⁶⁴Ge in the p3/2–f5/2–p1/2 shell model with a surface delta force, spin 2

⁶⁴Ge is modelled as four protons and four neutrons outside an inert ⁵⁶Ni core, in the finite basis of the orbits 1p3/2, 0f5/2 and 1p1/2 at ε = 0, 0.8 and 1.1 MeV. They interact only through the surface delta force −4πA δ(Ω₁₂), with all radial integrals set to 1 and A = 0.5 MeV for pairs of isospin 0 and 0.4 MeV for isospin 1. Bound E, the lowest of the 4,518 levels with spin I = 2.

Bounds are rounded outwards (lower ones down, upper ones up). Gaps come from the printed numbers, and each set of other percentages is rounded to sum to 100%, counting any unlisted rest.

Diagonal elements of the interaction V, in MeV:
p3/2–p3/2, J = 0…3: −0.80, −0.60, −0.16, −0.60
p3/2–f5/2, J = 1…4: −1.80, −0.71, −0.37, −0.71 (T = 0) and 0, −0.14, 0, −0.46 (T = 1)
p3/2–p1/2, J = 1, 2: −1.00, −0.60 (T = 0) and 0, −0.32 (T = 1)
f5/2–f5/2, J = 0…5: −1.20, −0.81, −0.27, −0.46, −0.11, −0.71
f5/2–p1/2, J = 2, 3: −0.40, −1.00 (T = 0) and −0.48, 0 (T = 1)
p1/2–p1/2, J = 0, 1: −0.40, −0.50
Between J = 0 pairs in p3/2, f5/2, p1/2, V ≈ [−0.80, −0.98, −0.57; −0.98, −1.20, −0.69; −0.57, −0.69, −0.40].

Average over all determinants of protons (p3/2)⁴, neutrons (p3/2)⁴. Pair counts times means of the unrounded V, isospin 0 then 1, are 10·(−0.6000) + 18·(−0.2667) for p3/2–p3/2. With Σε = 0, this centroid, taken without regard to spin, is −10.80.

H is the sum over 28 pairs of V + (ε₁ + ε₂)/7, whose lowest eigenvalues, with their (J, T), are at least −2.836 (1, 0), −2.240 (0, 1), −1.598 (1, 0) and −1.551 (2, 0). So E ≥ 28·(−2.836) ≥ −79.41. By Yang's bound one pair state holds at most 8·18/(2·24) = 3 pairs, so filling the multiplets gives E ≥ 9·(−2.836) + 9·(−2.240) + 9·(−1.598) + 1·(−1.551) ≥ −61.62.

Minimizing ⟨H⟩ over two-body density matrices that obey necessary conditions gives a lower bound. Coupled to good angular momentum, the matrix has 63 entries, with ⟨I²⟩ = 6 (which fixes the spin only on average). D, Q and G require ⟨O†O⟩ ≥ 0 for O = aa, a†a† and a†a, and T1 and T2 require ⟨O†O + OO†⟩ ≥ 0 for a†a†a† and a†a†a, in blocks labelled by the rank and isospin of O. Where a row's optimum clearly violates a block not yet imposed, one is named.
conditions | blocks, largest size | E ≥ | gap | violated eigenvalue | time
D | 10, 5 | −57.42 | 499% | G(0, 1): −2.3 | 20 ms
DQ | 20, 5 | −57.42 | 499% | G(0, 1): −2.3 | 30 ms
DG | 22, 8 | −22.84 | 55% | T2(5/2, 1/2): −0.15 | 50 ms
DQG | 32, 8 | −22.84 | 55% | T2(5/2, 1/2): −0.15 | 60 ms
+T1 | 45, 22 | −22.84 | 55% | T2(5/2, 1/2): −0.15 | 0.2 s
+T2 | 60, 66 | −19.71 | 15% | – | 0.9 s
From above, diagonalization (24,246 states, 1 s) gives −18.58. So −19.71 ≤ E ≤ −18.58 MeV, with the lower bound from the +T2 row, whose own certificate isn't printed. Gaps to that upper bound are shares of 7.78 MeV, the trial state's gain below the centroid.

In the trial state, the DQG certificate's squares make up its gap of 4.26 MeV (G 87%, D 13%). Of its 12 G blocks, these matter most. Listed, from unrounded values, are the lowest eigenvalue at the DQ optimum, the MeV lost if the block is dropped, its squares' value in the trial state, and the main transitions in its leading square.
block | eigenvalue | loss | value | transitions
(0, 1) | −2.27 | 5.7 | 0.02 | 55% f5/2→f5/2, 37% p3/2→p3/2, 8% p1/2→p1/2
(1, 0) | −0.78 | 4.6 | 0.14 | 30% p3/2→f5/2, 30% f5/2→p3/2, 22% p3/2→p3/2
(2, 1) | −1.58 | 2.2 | 1.07 | 27% f5/2→p1/2, 27% p1/2→p3/2, 23% f5/2→p3/2
(1, 1) | −0.77 | 2.0 | 0.49 | 27% p3/2→f5/2, 27% f5/2→p3/2, 24% f5/2→f5/2
(3, 0) | −1.04 | 1.0 | 0.71 | 36% f5/2→f5/2, 24% p3/2→f5/2, 24% f5/2→p3/2
(2, 0) | −1.58 | 0.48 | 0.39 | 29% p1/2→f5/2, 28% f5/2→p1/2, 22% p1/2→p3/2
(3, 1) | −0.44 | 0.41 | 0.90 | 29% p1/2→f5/2, 29% f5/2→p1/2, 26% f5/2→f5/2

The orbits' occupations (uncertified), and the number of pairs in the fullest J = 0 isotriplet:
optimum | p3/2 | f5/2 | p1/2 | pairs
DQ | 1.85 | 4.64 | 1.51 | <0.001
DQG | 2.67 | 4.01 | 1.32 | 1.67
+T1 | 2.67 | 4.01 | 1.32 | 1.67
+T2 | 3.60 | 3.36 | 1.04 | 1.60
diagonalization | 3.20 | 3.59 | 1.20 | 1.53

The lowest level of each of these spins, with the same H, has these two lower bounds and upper bound:
I | DQG | +T2 | E ≤
0 | −23.08 | −19.93 | −19.35
2 | −22.84 | −19.71 | −18.58
4 | −22.29 | −18.85 | −17.38
6 | −21.39 | −17.40 | −15.77
8 | −19.75 | −15.28 | −13.37
10 | −17.19 | −12.28 | −11.02
These figures can't order I = 2 against I = 0. Above the I = 0 level, I = 4 lies at 0.50 to 2.55, I = 6 lies at 1.95 to 4.16 and I = 8 lies at 4.07 to 6.56 MeV, and I = 10 lies above it too. A mixture of the I = 0 and 10 trial states has the same ⟨I²⟩ as I = 2 and an energy of at most −18.89, so no further positivity condition could lift that spin's bound above that energy.